First stop band for sound in a laminate of four layers

Longitudinal waves cross an infinite laminate of period 1, obeying −(p u′)′ = λ w u with λ = (2πν)². Its layers have thicknesses d = 0.2, 0.1, 0.6 and 0.1, moduli p = 5, 5, 50 and 1, and densities w = 8, 12, 8 and 3. Bound the frequencies ν₁ and ν₂ at the edges of the first gap.

Bounds are rounded outwards (lower ones down, upper ones up). Percentages come from the printed numbers, and those after “at least” are rounded down.

The edges are the two lowest antiperiodic eigenvalues λⱼ = 1/xⱼ, and by Hadamard's theorem the period's transfer matrix has (2 + tr T)/4 = Π(1 − λxⱼ). A layer with r = d/p, m = wd and φ² = λrm multiplies (u, pu′) by [[cos φ, r sin φ/φ], [−λm sin φ/φ, cos φ]]. The running product T is a power series with exact rational coefficients, shown here cut short and rounded:

through layer | r | m | T₁₁ | T₁₂ | T₂₁ | T₂₂
1 | 0.04 | 1.6 | 1 − 0.032λ + 0.00017067λ² | 0.04 − 0.00042667λ | −1.6λ + 0.017067λ² | 1 − 0.032λ + 0.00017067λ²
2 | 0.02 | 1.2 | 1 − 0.076λ + 0.001048λ² | 0.06 − 0.0016267λ | −2.8λ + 0.079467λ² | 1 − 0.092λ + 0.0012827λ²
3 | 0.012 | 4.8 | 1 − 0.1384λ + 0.0046512λ² | 0.072 − 0.0045739λ | −7.6λ + 0.57099λ² | 1 − 0.4088λ + 0.014643λ²
4 | 0.1 | 0.3 | 1 − 0.9134λ + 0.067663λ² | 0.172 − 0.047034λ | −7.9λ + 0.72801λ² | 1 − 0.4454λ + 0.022293λ²

The full, unrounded product has
(2 + tr T)/4 ≈ 1 − 0.3397 λ + 0.0224891 λ² − 0.000526658 λ³ + 6.41648×10⁻⁶ λ⁴ − 4.82423×10⁻⁸ λ⁵ + …

The xⱼ are the Green's operator's eigenvalues, all positive, and Newton's identities give its traces sₙ = Σ xⱼⁿ:
s₁ = Σr Σm/4 = 0.172×7.9/4 = 0.3397
s₂ ≈ 0.3397 s₁ − 0.0224891 × 2 ≈ 0.0704179
s₃ ≈ 0.3397 s₂ − 0.0224891 s₁ + 0.000526658 × 3 ≈ 0.0178614
s₄ ≈ 0.3397 s₃ − 0.0224891 s₂ + 0.000526658 s₁ − 6.41648×10⁻⁶ × 4 ≈ 0.00463712
s₅ ≈ 0.3397 s₄ − 0.0224891 s₃ + 0.000526658 s₂ − 6.41648×10⁻⁶ s₁ + 4.82423×10⁻⁸ × 5 ≈ 0.00120869

Since x₁ ≤ s₁, ν₁ ≥ 0.273 (Lyapunov, Krein). The ratio sₙ/sₙ₋₁ bounds x₁ from below, being a weighted mean of the xⱼ. Likewise the roots of (s₃ − xs₂)(s₅ − xs₄) = (s₄ − xs₃)² are Ritz values, and bound x₁ and x₂ from below. From these s₂ to s₅, x² − 0.30479x + 0.011458 ≈ 0, so x₁ ≥ 0.26086 and x₂ ≥ 0.0439. Each leaves less of s₅ for the other: x₁⁵ + x₂⁵ ≤ s₅, with x₂ ≤ x₁, gives x₁ ≤ 0.26089 and x₂ ≤ 0.0600. The exact traces confirm all four. Without rounding, in terms of ν = 1/(2π√x), and ending at other traces, against a true gap of about 0.42153 (uncertified, from the roots of 2 + tr T):

last trace | ν₁ | ν₂ | share of the gap proved
1 | ≥ 0.273 | ≥ 0.386 | none
2 | [0.308, 0.350] | ≥ 0.391 | 9.73%
3 | [0.3112, 0.3161] | ≥ 0.468 | 36.0%
4 | [0.31156, 0.31195] | [0.554, 0.987] | 57.4%
5 | [0.311597, 0.311610] | [0.665, 0.760] | 83.8%
6 | [0.3115995, 0.3115999] | [0.717, 0.738] | 96.2%
7 | [0.3115996, 0.3115997] | [0.7301, 0.7338] | 99.3%
8 | [0.3115996, 0.3115997] | [0.73258, 0.73325] | 99.9%
9 | [0.3115996, 0.3115997] | [0.73302, 0.73315] | 99.97%

Nine traces take 19 ms and forbid 0.3115997 < ν < 0.73302, a band 81% as wide as its central frequency. By their upper bounds, the two edges supply at least 76% and 13% of s₁, and 99% and 0.58% of s₃. The travel time is Σ√(rm) ≈ 0.253 + 0.155 + 0.240 + 0.173, so Bragg's condition gives ν ≈ 0.609, inside the gap.